Handy–Bessis bounds for the well x⁸ + 0.25x⁶ + 5x³

A particle on the whole line has H = ½p² + V, with V = x⁸ + 0.25x⁶ + 5x³ and ħ = m = 1. Bound the lowest level, E₀.

Bounds, including derived ones, are rounded outwards (lower ones down, upper ones up). Widths come from the printed numbers.

The lowest state has no node, so μₜ = ∫xᵗψ dx are the moments of a positive measure. For a test function h, (H − E)h = R with
  R = −0.5h″ + (x⁸ + 0.25x⁶ + 5x³ − E)h.
At E = E₀, ∫Rψ dx = 0. Taking h = xᵗ gives
  μₜ₊₈ + 0.25μₜ₊₆ + 5μₜ₊₃ − Eμₜ − 0.5t(t − 1)μₜ₋₂ = 0
With μ₀ = 1, in terms of E, μ₁, μ₂, μ₃, μ₄, μ₅, μ₆ and μ₇,
  μ₈ = E − 5μ₃ − 0.25μ₆
  μ₉ = Eμ₁ − 5μ₄ − 0.25μ₇
  μ₁₀ = (16 − 4E + 16Eμ₂ + 20μ₃ − 80μ₅ + μ₆)/16
  μ₁₁ = (48μ₁ − 4Eμ₁ + 16Eμ₃ + 20μ₄ − 80μ₆ + μ₇)/16

Their Hankel matrix must be positive. For instance,
  μ₆μ₈ − μ₇² = Eμ₆ − 5μ₃μ₆ − 0.25μ₆² − μ₇² ≥ 0
Where that fails, some h has R > 0, which the integral above forbids at E₀. At E = −2,
  h = x⁶ − 5x⁴ + 6x² + x + 3.3
  h″ = 30x⁴ − 60x² + 12
  R = x¹⁴ − 4.75x¹² + 4.75x¹⁰ + 6x⁹ + 4.8x⁸ − 24.75x⁷ + 2.825x⁶ + 30x⁵ − 20x⁴ + 16.5x³ + 42x² + 2x + 0.6
R is positive, with minimum 0.19 at x ≈ −1.12. As h > 0 too, the local energy E + R/h exceeds E, and E₀ > −2 (Barta).
At E = 0.7,
  h = x⁸ − 10x⁶ + 6x⁵ + 30x⁴ − 38x³ − 6x² + 60x − 38.5
  h″ = 56x⁶ − 300x⁴ + 120x³ + 360x² − 228x − 12
  R = x¹⁶ − 9.75x¹⁴ + 6x¹³ + 27.5x¹² − 31.5x¹¹ + 1.5x¹⁰ + 0.5x⁹ − 10.7x⁸ + 165x⁷ − 220.625x⁶ − 34.2x⁵ + 429x⁴ − 225.9x³ − 175.8x² + 72x + 32.95
R is positive, with minimum 0.59 at x ≈ −0.410. Here h changes sign at x ≈ −1.46 and 0.861. Kept only where h < 0, so that hR < 0, the test function is a trial state of energy below E, so E₀ < 0.7.
The table has the best bounds found as more moments are used, each with an exactly checked h. Diagonalization guides the search for E. The interval's width is relative to the first excitation energy, E₁ − E₀ ≈ 2.63.

moments up to | matrix size | E₀ | width | seconds
x⁸ | 5 | ≥ −4.1 | — | 0.02
x¹⁰ | 6 | ≥ −4.1 | — | 0.03
x¹² | 7 | ≥ −3.0 | — | 0.03
x¹⁴ | 8 | [−1.6, 0.9] | 0.95 | 0.04
x¹⁶ | 9 | [−1.4, 0.3] | 0.65 | 0.05
x²⁰ | 11 | [−0.84, −0.42] | 0.16 | 0.08
x²⁴ | 13 | [−0.73, −0.642] | 0.033 | 0.1
x²⁸ | 15 | [−0.6738, −0.657] | 0.0064 | 0.2
x³² | 17 | [−0.6717, −0.6686] | 0.0012 | 0.2
x⁴⁰ | 21 | [−0.669494, −0.669400] | 3.6×10⁻⁵ | 0.4

Any positive factor may multiply both the measure and the test function, which changes the recursion. With moments up to x²⁴, and factors scaled to the diagonalized state's size:

factor | E₀ | width
exp(−0.15x²) | [−0.716, −0.637] | 0.030
exp(−0.4x²) | [−0.698, −0.626] | 0.027
exp(−x²) | [−0.690, −0.629] | 0.023
exp(−0.07x⁴) | [−0.694, −0.647] | 0.018
exp(−0.2x⁴) | [−0.6728, −0.657] | 0.0060
exp(−0.4x⁴) | [−0.6719, −0.6688] | 0.0012

With the factor exp(−0.4x⁴),
  R = −0.5h″ + 1.6x³h′ + (x⁸ − 1.03x⁶ + 5x³ + 2.4x² − E)h
  μₜ₊₈ − 1.03μₜ₊₆ + 5μₜ₊₃ + 0.8(2t + 3)μₜ₊₂ − Eμₜ − 0.5t(t − 1)μₜ₋₂ = 0
At E = −1.5,
  h = x⁴ − 5x³ + 20x² + 17
  h′ = 4x³ − 15x² + 40x
  h″ = 12x² − 30x + 40
  R = x¹² − 5x¹¹ + 18.97x¹⁰ + 5.15x⁹ − 3.6x⁸ + 5x⁷ − 33.71x⁶ + 64x⁵ + 113.5x⁴ + 77.5x³ + 64.8x² + 15x + 5.5
R is positive, with minimum 3.4 at x ≈ −1.06. Also h > 0, so E₀ > −1.5.
At E = −0.5,
  h = x⁶ − 1.6x⁴ + 0.6x³ − 0.9x² + 3x − 1.7
  h′ = 6x⁵ − 6.4x³ + 1.8x² − 1.8x + 3
  h″ = 30x⁴ − 19.2x² + 3.6x − 1.8
  R = x¹⁴ − 2.63x¹² + 0.6x¹¹ + 0.748x¹⁰ + 7.382x⁹ + 11.227x⁸ − 11.09x⁷ − 8.829x⁶ − 0.18x⁵ − 5.84x⁴ + 3.8x³ + 5.07x² − 0.3x + 0.05
R is positive, with minimum 0.016 at x ≈ −0.847. Here h changes sign at x ≈ −1.73 and 0.773, so E₀ < −0.5.

moments up to | E₀ with this factor | width | seconds
x⁸ | ≥ −4.1 | — | 0.02
x¹⁰ | [−1.5, 2.3] | 1.4 | 0.03
x¹² | [−1.3, 0.4] | 0.65 | 0.03
x¹⁴ | [−1.14, −0.52] | 0.24 | 0.04
x¹⁶ | [−0.83, −0.59] | 0.091 | 0.04
x²⁰ | [−0.677, −0.647] | 0.011 | 0.07
x²⁴ | [−0.6719, −0.6688] | 0.0012 | 0.1
x²⁸ | [−0.66950, −0.66919] | 1.2×10⁻⁴ | 0.2
x³² | [−0.669470, −0.6694392] | 1.2×10⁻⁵ | 0.2
x⁴⁰ | [−0.66944437, −0.66944409] | 1.1×10⁻⁷ | 0.4

Let E* be the lowest level for V = x⁸ + 0.25x⁶ + 2.5x³. With test functions exp(−0.4x⁴) h,
  R = −0.5h″ + 1.6x³h′ + (x⁸ − 1.03x⁶ + 2.5x³ + 2.4x² − E)h
  μₜ₊₈ − 1.03μₜ₊₆ + 2.5μₜ₊₃ + 0.8(2t + 3)μₜ₊₂ − Eμₜ − 0.5t(t − 1)μₜ₋₂ = 0
  μ₈ = E − 2.4μ₂ − 2.5μ₃ + 1.03μ₆
  μ₉ = Eμ₁ − 4μ₃ − 2.5μ₄ + 1.03μ₇
  μ₁₀ = (10000 + 10300E − 24720μ₂ + 10000Eμ₂ − 25750μ₃ − 56000μ₄ − 25000μ₅ + 10609μ₆)/10000
At E = −0.4,
  h = 1
  h′ = 0
  h″ = 0
  R = x⁸ − 1.03x⁶ + 2.5x³ + 2.4x² + 0.4
R is positive, with minimum 0.25 at x ≈ −1.04. Also h > 0, so E* > −0.4.
At E = 0.55,
  h = x⁶ − 2.3x⁴ − 0.8x³ + 3.2x² + 4.3x − 6.7
  h′ = 6x⁵ − 9.2x³ − 2.4x² + 6.4x + 4.3
  h″ = 30x⁴ − 27.6x² − 4.8x + 6.4
  R = x¹⁴ − 3.33x¹² − 0.8x¹¹ + 5.569x¹⁰ + 7.624x⁹ + 2.004x⁸ − 10.179x⁷ − 15.889x⁶ + 2.24x⁵ + 14.935x⁴ + 0.89x³ − 4.04x² + 0.035x + 0.485
R is positive, with minimum 0.038 at x ≈ −0.490. Here h changes sign at x ≈ −1.61 and 1.21, so E* < 0.55.
Moments up to x⁴⁰ put E* in [0.46427215, 0.46427220], and E* − E₀ in [1.13371624, 1.13371657].